Which solvable potential comes closest to a power plus a logarithm?

In the continuum in three dimensions, H = −∇² + V(r) (ħ = 1, mass ½), with V(r) = √r + 15 ln r. With n radial nodes, bound the levels (n = 1, ℓ = 2), (n = 2, ℓ = 1), (n = 3, ℓ = 0) and (n = 0, ℓ = 6) by pointwise comparison with solvable potentials. Errors, in brackets, are relative to the kinetic energy.

Bounds are rounded outwards (lower ones down, upper ones up). Errors and the gap come from the printed numbers.

Let U be V plus the centrifugal term. If U − W ≥ c everywhere, min–max puts each level above c plus W's level, and U − W ≤ c puts it below. Each c is proved in interval arithmetic, for rounded parameters. Only some of the forms tried are listed. On each side the last is the best, leaving aside any that barely improves on a simpler one. Errors are measured from the middle of the node count's interval.

For n = 1, ℓ = 2, U = √r + 15 ln r + 6/r², and a validated node count gives 16.835 < E < 16.836, with a kinetic energy near 7.83.
- The Coulomb form, W = s(s − 1)/r² − b/r, has the level −b²/(2n + 2s)². With s = 3 and b = 22.3: W = 6/r² − 22.3/r and U − W ≥ 22.155, tightest at r ≈ 1.4. Adding −(22.3/8)² ≈ −7.770 gives E ≥ 14.38 (31%).
- The Pöschl–Teller form, W = α²s(s − 1)/sinh²(αr) − α²b(b + 1) sech²(αr), has the level −α²(b − s − 2n)² if b > s + 2n. With α = 0.55, s = 2.5 and b = 8.44: W = 1.134375/sinh²(0.55r) − 24.101264 sech²(0.55r) and U − W ≥ 21.293, tightest at r ≈ 0.68 and 2.2. Adding −(0.55·3.94)² ≈ −4.696 gives E ≥ 16.59 (3.1%).
- From below, the search found no gain from moving s away from 3 in the Coulomb form.
- The oscillator form, W = s(s − 1)/r² + b²r², has the level b(4n + 2s + 1). With s = 3 and b = 1.44: W = 6/r² + 2.0736r² and U − W ≤ 3.53, tightest at r ≈ 1.9. Adding 1.44·11 ≈ 15.840 gives E ≤ 19.37 (32%).
- The trigonometric Rosen–Morse form, W = s(s − 1)α²/sin²(αr) − bα cot(αr), has the level −b²/(2n + 2s)² + α²(n + s)² inside a wall at π/α. With α = 0.52, s = 3.84 and b = 23.5: W = 2.94887424/sin²(0.52r) − 12.22 cot(0.52r) and U − W ≤ 16.549, tightest at r ≈ 0.73 and 2.2. Adding 2.5168² − (23.5/9.68)² ≈ 0.441 gives E ≤ 16.99 (2.0%).
- From above, the search found no gain from moving s away from 3 in the oscillator form.
The gap is 5.1%. This is how far the two best curves lie from U:
r | 0.52 | 0.86 | 2 | 2.5 | 3.1
probability inside r | 2% | 15% | 52% | 85% | 98%
Pöschl–Teller, below | 0.545 | 0.198 | 0.040 | 0.106 | 0.888
trigonometric Rosen–Morse, above | 0.691 | 0.061 | 0.030 | 0.047 | 0.651

For n = 2, ℓ = 1, U = √r + 15 ln r + 2/r², and a validated node count gives 18.474 < E < 18.475, with a kinetic energy near 7.85.
- Coulomb, with s = 2 and b = 22.2: W = 2/r² − 22.2/r and U − W ≥ 22.085, tightest at r ≈ 1.4. Adding −(22.2/8)² ≈ −7.701 gives E ≥ 14.38 (52%).
- Pöschl–Teller, with α = 0.58, s = 1.57 and b = 8.79: W = 0.30104436/sinh²(0.58r) − 28.94859924 sech²(0.58r) and U − W ≥ 21.288, tightest at r ≈ 0.43 and 2.4. Adding −(0.58·3.22)² ≈ −3.488 gives E ≥ 17.80 (8.6%).
- Oscillator, with s = 2 and b = 1.22: W = 2/r² + 1.4884r² and U − W ≤ 6.137, tightest at r ≈ 2.3. Adding 1.22·13 ≈ 15.860 gives E ≤ 22.00 (45%).
- Trigonometric Rosen–Morse, with α = 0.54, s = 2.87 and b = 20.6: W = 1.56498804/sin²(0.54r) − 11.124 cot(0.54r) and U − W ≤ 16.508, tightest at r ≈ 0.50 and 2.6. Adding 2.6298² − (20.6/9.74)² ≈ 2.443 gives E ≤ 18.96 (6.2%).

For n = 3, ℓ = 0, U = √r + 15 ln r, and a validated node count gives 20.132 < E < 20.133, with a kinetic energy near 7.87.
- Pöschl–Teller, with α = 0.68, s = 0.73 and b = 8.85: W = −0.09113904/sinh²(0.68r) − 40.308564 sech²(0.68r) and U − W ≥ 20.376, tightest at r ≈ 0.17 and 2.5. Adding −(0.68·2.12)² ≈ −2.078 gives E ≥ 18.29 (23%).
- Oscillator, with s = 1 and b = 1.05: W = 1.1025r² and U − W ≤ 8.506, tightest at r ≈ 2.7. Adding 1.05·15 ≈ 15.750 gives E ≤ 24.26 (52%).
- Trigonometric Rosen–Morse, with α = 0.57, s = 1.96 and b = 16.6: W = 0.61133184/sin²(0.57r) − 9.462 cot(0.57r) and U − W ≤ 16.279, tightest at r ≈ 0.31 and 2.9. Adding 2.8272² − (16.6/9.92)² ≈ 5.193 gives E ≤ 21.48 (17%).

For n = 0, ℓ = 6, U = √r + 15 ln r + 42/r², and a validated node count gives 23.6398 < E < 23.6399, with a kinetic energy near 7.90.
- Coulomb, with s = 7 and b = 39.2: W = 42/r² − 39.2/r and U − W ≥ 31.005, tightest at r ≈ 2.5. Adding −(39.2/14)² ≈ −7.840 gives E ≥ 23.16 (6.1%).
- Pöschl–Teller, with α = 0.3, s = 6 and b = 14.7: W = 2.7/sinh²(0.3r) − 20.7711 sech²(0.3r) and U − W ≥ 30.4278, tightest at r ≈ 1.9 and 3.1. Adding −(0.3·8.7)² ≈ −6.8121 gives E ≥ 23.615 (0.31%).
- Oscillator, with s = 7 and b = 1.04: W = 42/r² + 1.0816r² and U − W ≤ 8.658, tightest at r ≈ 2.7. Adding 1.04·15 ≈ 15.600 gives E ≤ 24.26 (7.9%).
- Trigonometric Rosen–Morse, with α = 0.29, s = 8.39 and b = 45.5: W = 5.21437661/sin²(0.29r) − 13.195 cot(0.29r) and U − W ≤ 25.09, tightest at r ≈ 1.9. Adding 2.4331² − (45.5/16.78)² ≈ −1.4326 gives E ≤ 23.658 (0.23%).

By these comparisons, the step from (n = 1, ℓ = 2) up to (n = 2, ℓ = 1) is between 0.8 and 2.4, which proves their order.